An infinite buckled honeycomb sheet of AlAs, with a cell of 7.4 bohr and model ions

The sheet has two axes of 7.4 bohr at 120°, and each cell holds Al at (1/3, 2/3, 0.7) and As at (2/3, 1/3, −0.7), given as two fractions of those axes and a height z in bohr. The atoms are clamped model ions, with Z = 3, r_c = 1.15 for Al, and Z = 5, r_c = 0.9 for As. They repel as point charges, and attract an electron by −Z[erf(2r/r_c + 2) + erf(2r/r_c − 2)]/2r. Electrons, N = 8 per cell, move in all of three-dimensional space with kinetic energy p²/2 and repulsion 1/r (atomic units). Bound the ground-state energy per cell, e, in the limit of large periodic supercells. Then do the same for a second geometry (checkerboard sheet), with N = 8. That sheet has two perpendicular axes of 6.5 bohr, and each cell holds Al at (0, 0, 0) and As at (1/2, 1/2, 0), given as two fractions of those axes and a height z in bohr.

Bounds are rounded outwards (lower ones down, upper ones up). Gaps, percentages and bounds on energy differences come from the printed numbers.

From below. Replace the repulsion by erf(r/s)/r with s = 1.7, which is smaller and has a positive Fourier transform. Its energy then lies above its tangent at any reference charge (Onsager). Neutralize each ion by Gaussian clouds ∝ exp(−r²/w²), with the charges Al 3 (w = 2.5); As 5 (w = 1.7). The electrons become independent, and a cloud of charge q adds q erf(r/√(w² + s²))/r to its ion's potential, which makes it short-ranged:

r | 0.5 | 1 | 2 | 3 | 5
Al | 0.78 | 0.012 | −0.50 | −0.16 | −0.012
As | 1.3 | −0.90 | −0.60 | −0.13 | −0.0033

The constants per cell are −N/(s√π) = −2.655 for the electrons' self-energy, −6.085 for the clouds', and 0.702 from the leftover repulsions Σqq′ erfc(d/√(w² + w′² + s²))/d between sites at distance d. They come from these pairs, at unrounded d:

pair | d | number per cell | energy
Al–As | 4.496 | 3 | 0.668
Al–Al | 7.400 | 3 | 0.028
As–As | 7.400 | 3 | 0.004
Al–As | 8.659 | 3 | 0.002
others | – | – | 4×10⁻⁵

Neumann walls can only lower the levels, so cut space at a centred slab of thickness 14. Outside it the potential exceeds −0.0016, so nothing there lies below the Fermi level, −0.0878. Each screened ion's potential is negative from the walls on, so adding its mirror images lowers the potential inside and makes it periodic. Those bands are certified with 1716 cosine and plane waves, where a Schur complement for the others costs 0.0018, and on 100 k-points, where concavity in k costs 0.013. With both allowances they sum to at least −1.984, and the occupied ones, with all but the farthest waves' part of that complement, are:

band | near k = 0 | sampled range | electrons | energy
1 | −0.516 | −0.516 to −0.473 | 2 | −0.978
2 | −0.163 | −0.274 to −0.163 | 2 | −0.472
3 | −0.097 | −0.200 to −0.097 | 2 | −0.304
4 | −0.097 | −0.130 to −0.088 | 2 | −0.217
The energies total −1.971. Concavity, the farthest waves and rounding take off another 0.013.

From above. Take Bloch orbitals that vanish on the walls (1607 waves, periodic parts frozen around each of 36 k-points). Confining the electric field to the slab can only raise its energy (Thomson), which bounds the electrostatics by an Ewald sum over mirror images, whose cores only repel. The freezing damps exchange at separation r by no more than a factor 1 − (r/21)², and what lies beyond is negative and dropped.

trial state | kinetic | ions and Hartree ≤ | exchange ≤ | e ≤ | time
unpolarized | 2.883 | −8.857 | −2.023 | −7.99 | 25 s

The lower bound depends on the clouds as follows, each with its own s. The sums list the three constants in the order above, and gaps are relative to the trial state's exchange energy.

clouds | s | constants + bands | e ≥ | gap to −7.99, over 2.023 | time
points (w = 0) | 2.5 | −1.805 − 7.673 + 0.110 − 1.683 | −11.06 | 152% | 16 s
Al 3 (w = 2.5); As 5 (w = 1.7) | 1.7 | −2.655 − 6.085 + 0.702 − 1.984 | −10.03 | 101% | 16 s

At fixed clouds, s trades two losses, measured here in the best trial state: the dropped repulsion erfc(r/s)/r, mirror images included, and the energy of the density's fluctuations about its mean.

s | dropped repulsion | fluctuations | constants + bands | e ≥
0.77 | 0.164 | 3.98 | −5.862 − 6.991 + 0.431 − 0.398 | −12.82
1.2 | 0.404 | 2.04 | −3.761 − 6.609 + 0.527 − 0.814 | −10.66
1.7 | 0.817 | 1.12 | −2.655 − 6.085 + 0.702 − 1.984 | −10.03
2.1 | 1.24 | 0.761 | −2.149 − 5.653 + 0.897 − 3.256 | −10.17
2.5 | 1.73 | 0.544 | −1.805 − 5.239 + 1.144 − 4.661 | −10.57

The walls can also be moved in. The spreads are the electrons' uncertified rms z.

slab | potential outside ≥ | e ≥ (Neumann) | spread | e ≤ (Dirichlet) | spread
9 | −0.064 | −10.08 | 1.62 | −7.92 | 1.50
11 | −0.017 | −10.04 | 1.61 | −7.98 | 1.58
14 | −0.0016 | −10.03 | 1.58 | −7.99 | 1.62

So −10.03 ≤ e ≤ −7.99, a gap of 0.255 per electron. Per cell it is 101% of the trial exchange energy and 26% of the upper bound's size. Narrowing the slab to 9 costs 0.05 below and 0.07 above. At s = 1.7 the two losses make up 40.0% and 54.9% of the gap, and the band sum's allowances 0.7%, which leaves 4.4% for the rest.

The second sheet. With s = 1.7 and the clouds Al 3 (w = 2.5); As 5 (w = 1.8), the pair terms include 0.845 from 4 Al–As at 4.596, 0.053 from 2 Al–Al at 6.500, 0.021 from 2 As–As at 6.500 and 0.002 from 2 Al–Al at 9.192. In a slab of 12, the floor outside is −0.0032 and the bands fill to −0.113:

band | parity | near k = 0 | sampled range | electrons | energy
1 | even in z | −0.594 | −0.594 to −0.508 | 2 | −1.105
2 | even in z | −0.169 | −0.359 to −0.169 | 2 | −0.599
3 | even in z | −0.163 | −0.298 to −0.119 | 2 | −0.391
4 | odd in z | −0.194 | −0.194 to −0.088 | 1.76 | −0.262
5 | even in z | −0.048 | −0.163 to 0.058 | 0.24 | −0.034
The energies total −2.391. Concavity, the farthest waves and rounding take off another 0.019.

trial state | kinetic | ions and Hartree ≤ | exchange ≤ | e ≤ | time
unpolarized | 3.024 | −8.910 | −2.051 | −7.93 | 5 s

clouds | s | constants + bands | e ≥ | gap to −7.93, over 2.051 | time
points (w = 0) | 2.4 | −1.881 − 7.993 + 0.090 − 1.349 | −11.14 | 157% | 0.8 s
Al 3 (w = 2.5); As 5 (w = 1.8) | 1.7 | −2.655 − 5.902 + 0.922 − 2.410 | −10.05 | 103% | 0.7 s

s | dropped repulsion | fluctuations | constants + bands | e ≥
0.77 | 0.176 | 3.96 | −5.862 − 6.707 + 0.566 − 0.573 | −12.58
1.2 | 0.440 | 2.03 | −3.761 − 6.372 + 0.691 − 1.105 | −10.55
1.7 | 0.903 | 1.12 | −2.655 − 5.902 + 0.922 − 2.410 | −10.05
2.1 | 1.39 | 0.762 | −2.149 − 5.509 + 1.177 − 3.768 | −10.25
2.5 | 1.95 | 0.548 | −1.805 − 5.126 + 1.503 − 5.284 | −10.72

slab | potential outside ≥ | e ≥ (Neumann) | spread | e ≤ (Dirichlet) | spread
7 | −0.16 | −10.22 | some at the floor | −7.69 | 1.26
10 | −0.017 | −10.06 | 1.43 | −7.91 | 1.42
12 | −0.0032 | −10.05 | 1.41 | −7.93 | 1.47

So −10.05 ≤ e ≤ −7.93, a gap of 0.265 per electron. Per formula unit, the second energy minus the first lies between −2.06 and 2.10, though the upper bounds alone differ by 0.06.